Choosing moments to bound the energy of the anion of 1,8-diphenyloctatetraene in the Hubbard model

The neutral parent is C₂₀H₁₈, with the SMILES C(C=CC=Cc1ccccc1)=CC=Cc1ccccc1. Its 20 carbons, numbered in that order, have one π orbital each, and the 21 bonds are 1–2–…–11, 12–13–…–20, 1–12, 6–11 and 15–20. The Hamiltonian is H = −t Σ hᵢⱼ + U Σ nᵢ↑nᵢ↓, where hᵢⱼ = Σσ (c†ᵢσ cⱼσ + h.c.) hops along a bond. Here t = 1 and U = 3, so energies are in units of t.

E₀ is the lowest energy of this finite lattice model with 21 π electrons. Which of 10 families of constraints raise a lower bound on it most cheaply?

Bounds are rounded outwards (lower ones down, upper ones up), and in the table of candidates, shares between 1.5% and 2% are rounded down. Unless stated otherwise, gaps and percentages come from the printed numbers.

The Hückel levels are ±2.164, ±2.152, ±1.857, ±1.600, ±1.356, ±1.105, ±1 (twice), ±0.741 and ±0.260, so 21 free electrons leave an open shell, with one in the orbital at 0.260, at a total of −26.21. With the interaction, the best determinant found gives E₀ ≤ −10.278, and a matrix-product state of bond dimension 200 gives E₀ ≤ −12.643. Their difference, 2.365, serves as the correlation energy.

A ground state chosen with total Sᶻ = ½ makes the matrix ⟨A†B⟩ positive semidefinite for A, B in any list of operators, and has ⟨A†(Σnᵢ − 21)⟩ = ⟨A†(Sᶻ − ½)⟩ = 0, so the least ⟨H⟩ under these conditions is a lower bound. The first list has 1, cᵢσ, nᵢ, nᵢ↑nᵢ↓, cᵢ↑cᵢ↓, the spins Sᵢ and their adjoints. Averaging over the eight permutations of the atoms that preserve H leaves 865 unknown moments, and the bound is −23.212. No state has the optimal moments found. They make atom 8 empty, single and double with probabilities p₀ = 0.000, p₁ = 0.999 and p₂ = 0.001, for which Cauchy–Schwarz limits √(⟨h₇₈⟩² + ⟨h₈₉⟩²) to √(8p₁)(√p₀ + √p₂) = 0.09, yet they have √(1.379² + 1.297²) = 1.89.

At atom 6 the equations of motion are
  [c₆↑, H] = −c₅↑ − c₇↑ − c₁₁↑ + 3n₆↓c₆↑,
  [n₆↓c₆↑, H] = 3n₆↓c₆↑ − (n₆↓c₅↑ − S⁻₆c₅↓ + c†₅↓c₆↑c₆↓) − (n₆↓c₇↑ − S⁻₆c₇↓ + c†₇↓c₆↑c₆↓) − (n₆↓c₁₁↑ − S⁻₆c₁₁↓ + c†₁₁↓c₆↑c₆↓).
They suggest some of these 10 candidates, each taken together with adjoints, spin-rotated images and i ↔ j:
- Hubbard operators: nᵢ↓cᵢ↑ on the 20 atoms
- spin-flip hops: c†ᵢ↑cⱼ↓ on the 21 bonds
- triplet pairs: cᵢ↑cⱼ↑ on the 21 bonds
- spin-dressed electrons: Sᶻᵢcⱼ↑ + S⁻ᵢcⱼ↓ on the 21 bonds
- charge-dressed electrons: nᵢcⱼ↑ on the 21 bonds
- spin-3/2 operators: S⁺ᵢcⱼ↓ on the 21 bonds
- exchange operators: Sᵢ·Sⱼ on the 21 bonds
- distant spin dressings: Sᶻᵢcₖ↑ + S⁻ᵢcₖ↓ on the 24 pairs i, k two bonds apart
- distant hops: c†ᵢσ cₖσ′ on the 24 pairs i, k two bonds apart
- two-site density matrices: ρ ⪰ 0 on the 21 bonds

Each round tries every candidate left. The table gives the share of the remaining gap that it closes, and in brackets the moments that it adds. Of those that close at least 2% and a third of the round's largest share, the best per added moment is kept. A row ends when its family is kept. We stop after three rounds. Figures for sets whose bounds aren't printed use unrounded values.

candidate | round 1 | round 2 | round 3
Hubbard operators | 85% (382) | 77% (336)
spin-flip hops | <0.1% (938) | 21% (908) | 0% (908)
triplet pairs | 0% (312) | 0.1% (297) | 0% (297)
spin-dressed electrons | 0% (975) | 38% (929) | 46% (1373)
charge-dressed electrons | 50% (952) | 26% (906) | 14% (1350)
spin-3/2 operators | 0% (1435) | 9% (1396) | 1.7% (1840)
exchange operators | 0% (395) | 0% (395) | 0% (395)
distant spin dressings | 0% (1099) | 14% (1099) | 25% (1520)
distant hops | 0% (1851) | 9% (1851) | 0% (1819)
two-site density matrices | 33% (46)

round | added | moments | largest block | seconds for the kept set | E₀ ≥ | gap/correlation energy
1 | two-site density matrices | 911 | 24 | 1.6 | −19.744 | 300%
2 | Hubbard operators | 1247 | 24 | 2.4 | −14.269 | 69%
3 | spin-dressed electrons | 2620 | 31 | 13 | −13.521 | 37%

The spin-dressed electrons work together with the two-site density matrices: they raise the bound by under 0.001 in round 1, but by 2.726 in round 2. Once the Hubbard operators are in, the gain from charge-dressed electrons falls from 1.823 to 0.225. Leaving one family out of the final set multiplies its gap by 1.00 (two-site density matrices), 5.0 (Hubbard operators) and 1.85 (spin-dressed electrons).

Here are some uncertified moments of the optima found, beside the symmetry-averaged trial state's. Some spin correlations are left out.

moment | round 1 | round 2 | round 3 | trial state
⟨n₁⟩ | 1.078 | 1.054 | 1.062 | 1.088
⟨n₃⟩ | 1.082 | 1.055 | 1.065 | 1.098
⟨n₄⟩ | 1.073 | 1.053 | 1.056 | 1.066
⟨n₅⟩ | 1.118 | 1.055 | 1.067 | 1.095
⟨n₆⟩ | 1.055 | 1.055 | 1.049 | 1.031
⟨n₇⟩ | 1.035 | 1.048 | 1.043 | 1.030
⟨n₈⟩ | 1.000 | 1.044 | 1.035 | 1.016
⟨n₁↑n₁↓⟩ | 0.135 | 0.147 | 0.163 | 0.202
⟨n₃↑n₃↓⟩ | 0.139 | 0.145 | 0.164 | 0.206
⟨n₄↑n₄↓⟩ | 0.137 | 0.149 | 0.161 | 0.187
⟨n₅↑n₅↓⟩ | 0.159 | 0.137 | 0.160 | 0.199
⟨n₆↑n₆↓⟩ | 0.095 | 0.173 | 0.177 | 0.185
⟨n₇↑n₇↓⟩ | 0.087 | 0.140 | 0.149 | 0.162
⟨n₈↑n₈↓⟩ | 0.070 | 0.148 | 0.151 | 0.155
⟨h₁₂⟩ | 1.219 | 1.111 | 1.105 | 1.121
⟨h₁,₁₂⟩ | 1.304 | 1.120 | 1.117 | 1.132
⟨h₃₄⟩ | 1.248 | 1.097 | 1.087 | 1.075
⟨h₄₅⟩ | 1.265 | 1.166 | 1.166 | 1.217
⟨h₅₆⟩ | 1.034 | 0.944 | 0.942 | 0.881
⟨h₆₇⟩ | 1.157 | 1.013 | 0.998 | 1.036
⟨h₇₈⟩ | 1.306 | 1.184 | 1.192 | 1.212
⟨S₁·S₂⟩ | – | – | −0.304 | −0.238
⟨S₁·S₁₂⟩ | – | – | −0.309 | −0.243
⟨S₃·S₄⟩ | – | – | −0.298 | −0.221
⟨S₄·S₅⟩ | – | – | −0.333 | −0.294
⟨S₅·S₆⟩ | – | – | −0.235 | −0.143
⟨S₆·S₇⟩ | – | – | −0.251 | −0.207

With the multipliers checked in interval arithmetic, the families kept give −13.521 ≤ E₀ ≤ −12.643. For other values of U, here is the bracket with the first list and Hubbard operators, and the share of it that one more family closes. Families that would need 1800 moments or more in the original model are left out.

U | 1 | 2 | 4 | 8 | 16
E₀ ≤ | −21.035 | −16.512 | −9.393 | −0.522 | 10.547
E₀ ≥ | −21.354 | −17.481 | −11.538 | −3.404 | 7.752
triplet pairs | 0% | 0% | 0% | 0% | 0%
exchange operators | 0% | 0% | 0% | 0% | 0%
two-site density matrices | 0.1% | 0% | 0% | 10% | 37%